A conformal image of the disc, of degree 6

The region is the image of |z| < 1 under f = z + z²/2 + z³/9 + z⁴/12 + z⁵/15 + z⁶/18. Bound the lowest eigenvalue λ of the continuum −∇² with a hard wall.

Bounds are rounded outwards (lower ones down, upper ones up). Gaps and percentages come from the printed bounds.

Here f′ = 1 + z + z²/3 + z³/3 + z⁴/3 + z⁵/3. As (1 − z)f′ = 1 − 2z²/3 − z⁶/3 has a positive real part, f is close-to-convex and so one-to-one (Kaplan). Pulled back to the disc, with z = r exp(iθ), the problem is −∇²ψ = λ|f′|²ψ. The area is π(1 + 1/2 + 1/27 + 1/36 + 1/45 + 1/54) ≤ 1.60556π, so with j = 2.4048255…, Faber–Krahn gives λ ≥ j²/1.60556 ≥ 3.601. The trial state 1 − r² gives λ ≤ 1/(1/6 + 1/24 + 1/540 + 1/1080 + 1/1890 + 1/3024) ≤ 4.718. The torsion function solves −∇²w₁ = |f′|² term by term:

source | term of w₁ | ∫source×w₁/π
1 | (1 − r²)/4 | 65/378
r² | (1 − r⁴)/16 | 0.059482
r⁴/9 | (1 − r⁶)/324 | 0.003379
r⁶/9 | (1 − r⁸)/576 | 0.002058
r⁸/9 | (1 − r¹⁰)/900 | 0.001387
r¹⁰/9 | (1 − r¹²)/1296 | 0.000999
2r × cos θ | (r − r³)/4 × cos θ | 13/252
2r³/3 × cos θ | (r − r⁵)/36 × cos θ | 0.008741
2r⁵/9 × cos θ | (r − r⁷)/216 × cos θ | 0.001768
2r⁷/9 × cos θ | (r − r⁹)/360 × cos θ | 0.001189
2r⁹/9 × cos θ | (r − r¹¹)/540 × cos θ | 0.000855
2r²/3 × cos 2θ | (r² − r⁴)/18 × cos 2θ | 8/2835
2r⁴/3 × cos 2θ | (r² − r⁶)/48 × cos 2θ | 0.001733
2r⁶/9 × cos 2θ | (r² − r⁸)/270 × cos 2θ | 0.000392
2r⁸/9 × cos 2θ | (r² − r¹⁰)/432 × cos 2θ | 0.000283
2r³/3 × cos 3θ | (r³ − r⁵)/24 × cos 3θ | 0.001268
2r⁵/3 × cos 3θ | (r³ − r⁷)/60 × cos 3θ | 0.000858
2r⁷/9 × cos 3θ | (r³ − r⁹)/324 × cos 3θ | 0.000206
2r⁴/3 × cos 4θ | (r⁴ − r⁶)/30 × cos 4θ | 1/1575
2r⁶/3 × cos 4θ | (r⁴ − r⁸)/72 × cos 4θ | 0.000457
2r⁵/3 × cos 5θ | (r⁵ − r⁷)/36 × cos 5θ | 1/4536

The last column adds up to m₁ ≤ 0.31228. The disc with the same torsional rigidity πm₁ has a lower level (Kohler-Jobin), so λ ≥ j²/√(8m₁) ≥ 3.6588. Iterate −∇²wₙ₊₁ = |f′|²wₙ exactly, with mₙ = ∫|f′|²wₙ/π and m₀ = area/π. Then wₙ has the energy m₂ₙ₋₁/m₂ₙ, an upper bound, and the variance m₂ₙ₋₂/m₂ₙ − (m₂ₙ₋₁/m₂ₙ)². From below, Payne–Rayner's (∫ψ)² ≥ (4π/λ)∫ψ² gives λ²ⁿ⁺¹ ≥ 4/m₂ₙ, and Temple can use λ₂ ≥ 7.2, twice Faber–Krahn's bound (Krahn–Szegő).

n | m₂ₙ₋₁ | m₂ₙ | variance | Payne–Rayner | Temple | upper | Temple's gap/upper | time so far
1 | 0.3122798 | 0.08152222 | 5.02 | 3.6609 | 2.340 | 3.831 | 39% | 3 ms
2 | 0.02198020 | 0.005957964 | 0.073 | 3.6761 | 3.668 | 3.6893 | 0.58% | 20 ms
3 | 0.001616545 | 0.0004386909 | 0.0025 | 3.6787 | 3.68421 | 3.68493 | 0.020% | 70 ms

The best mixtures of the first two, three and four iterates put λ in [3.6756, 3.6855], [3.684739, 3.684766] and [3.684763, 3.684765]. Against the last upper bound, Faber–Krahn is 2.3% too low, and Kohler-Jobin 0.70%.